Two-sided bounds on the ionization energies of HOP

HOP lies in the yz plane, with z pointing from O to P and H on the +y side. It has O–H = 0.97 Å, O–P = 1.64 Å and ∠HOP = 112°. Ĥ is the Coulomb Hamiltonian of 12 electrons (12 more are frozen) in 9 orbitals: 6a′² 7a′² 8a′² 2a″² 9a′² 10a′² of Hartree–Fock (RHF) in cc-pVDZ, and the 3 virtual combinations closest to the STO-3G space. Its rounded integrals define a finite-basis problem, not the continuum one. Energies are in eV, with totals counted from E(RHF) = −416.108 Eh. The Fock levels are 6a′ −37.67 (76% on O), 7a′ −21.82 (46% on O), 8a′ −17.80 (69% on O), 2a″ −15.00 (90% on O), 9a′ −14.20 (60% on P), 10a′ −7.76 (94% on P), 3a″ 2.90 (90% on P), 11a′ 10.35 (64% on P) and 12a′ 15.17 (55% on H). Percentages are uncertified weights of orbitals on atoms and, below, of vectors in excitations i → a of the RHF determinant (only the largest are listed).

ψ is the lowest of 1316 ¹A′ states (in Cs). Bound the vertical ionization energies I₁ ≤ I₂ ≤ …, counted within each symmetry, to ²A′ and ²A″ states of HOP⁺ in the same orbitals, with trial spaces of up to n + 1 holes and n particles (1h, 2h1p, …) and sharp floors under higher levels. Bounds are rounded outwards. Widths are taken from the printed bounds; other table entries, intermediate steps and diagnostics use unrounded values.

As exceptions, the intervals for I + ε and comparisons between bounds come from the printed numbers. In the tables, the Ritz value θ₁ is an upper bound, and so is rounded up.

A converged Temple bound fixes ψ's energy at −1.9646. Counted from there, Ritz values θ_j are upper bounds on I_j. Let W be the Gram matrix of their residuals, with W₁₁ = σ₁². Let β_m be level m + 1, rounded down after an untimed diagonalization and proved by a Cholesky factorization, so that I_(m+1) ≥ β_m. If θ_m < β_m, the eigenvalues of the m×m matrix θ_j δ_jk − W_jk/√((β_m − θ_j)(β_m − θ_k)) are lower bounds on I₁ to I_m (Lehmann; Temple for m = 1).

²A′ has 3080 states, beginning with 90% 10a′ hole, 50% 9a′ hole, 56% 2a″ 10a′ → 3a″ and 63% 2a″ 10a′ → 3a″, and β₁ = 13.16, β₂ = 13.58 and β₃ = 14.76. The bare 10a′ hole has θ = 7.757 + 1.965, and 12% of its variance is from 2h1p terms; its largest part is 6.8% 7a′² 10a′ → 12a′². At 5h4p, θ₁ = 7.194, θ₂ = 13.165, W₁₁ = 0.3394, W₂₂ = 0.2805 and |W₁₂| = 0.09562. Temple gives I₁ ≥ 7.194 − 0.3394/(13.16 − 7.194) ≈ 7.13. For m = 2 the diagonal is 7.194 − 0.3394/6.386 = 7.14 and 13.165 − 0.2805/0.415 = 12.49, and the coupling 0.09562/√(6.386×0.415) = 0.0587, so I₁ ≥ 7.14 and I₂ ≥ 12.48.
space | size | ms | θ₁ | σ₁ | I₁ ≥ (m = 1) | I₁ ≥ (m = 2) | I₁ ≥ (m = 3) | I₂ without β₁
1h | 5 | 25 | 9.73 | 9.95 | −19.07 | – | – | ≤ 16.17
2h1p | 67 | 25 | 9.24 | 9.64 | −14.44 | – | – | ≤ 14.63
3h2p | 422 | 37 | 7.31 | 3.00 | 5.76 | −65.29 | −37.25 | [5.87, 13.42]
4h3p | 1322 | 350 | 7.25 | 2.22 | 6.41 | 0.00 | 6.46 | [7.93, 13.23]
5h4p | 2411 | 2400 | 7.195 | 0.583 | 7.137 | 7.140 | 7.149 | [12.98, 13.17]
6h5p | 2965 | 4400 | 7.1915 | 0.156 | 7.1873 | 7.1876 | 7.1882 | [13.151, 13.163]
At 6h5p, m = 3 is 1.3 times as tight as Temple. At 3h2p, m = 2 is 47 times looser than Temple.

²A″ has 2968 states, beginning with 93% 10a′² → 3a″, 84% 2a″ hole, 70% 9a′ 10a′ → 3a″ and 86% 9a′ 10a′ → 3a″, and β₁ = 13.48, β₂ = 13.80 and β₃ = 14.12. The bare 2a″ hole has θ = 14.996 + 1.965, and 50% of its variance is from 2h1p terms; its largest part is 12% 2a″ 9a′ → 11a′. At 4h3p, Temple gives I₁ ≥ 8.523 − 1.937²/(13.48 − 8.523) ≈ 7.76.
space | size | ms | θ₁ | σ₁ | I₁ ≥ (m = 1) | I₁ ≥ (m = 2) | I₁ ≥ (m = 3) | I₂ without β₁
1h | 1 | 8 | 16.97 | 12.3 | – | – | – | –
2h1p | 47 | 24 | 10.31 | 9.12 | −15.88 | – | – | ≤ 14.56
3h2p | 382 | 38 | 9.70 | 7.89 | −6.79 | −110 | – | [−5.47, 13.69]
4h3p | 1282 | 290 | 8.53 | 1.94 | 7.76 | 6.34 | −16.87 | [7.87, 13.52]
5h4p | 2335 | 2100 | 8.50 | 1.33 | 8.14 | 8.15 | 8.12 | [12.49, 13.49]
6h5p | 2873 | 4000 | 8.4803 | 0.195 | 8.4726 | 8.4730 | 8.4734 | [13.460, 13.482]
At 4h3p, m = 3 is 33 times looser than Temple.

The best bounds, including those from β, compare with Koopmans' theorem (ε is the Fock level, as rounded) as follows, for the distinct tabulated levels enclosed to within 2 eV:
state | largest part | I | width/I | Koopmans' −ε | I + ε
1 ²A′ | 90% 10a′ hole | [7.1882, 7.1915] | 0.046% | 7.76 | [−0.5718, −0.5685]
1 ²A″ | 93% 10a′² → 3a″ | [8.4734, 8.4803] | 0.081% | – | –
2 ²A′ | 50% 9a′ hole | [13.16, 13.163] | 0.023% | 14.20 | [−1.040, −1.037]
2 ²A″ | 84% 2a″ hole | [13.48, 13.482] | 0.015% | 15.00 | [−1.520, −1.518]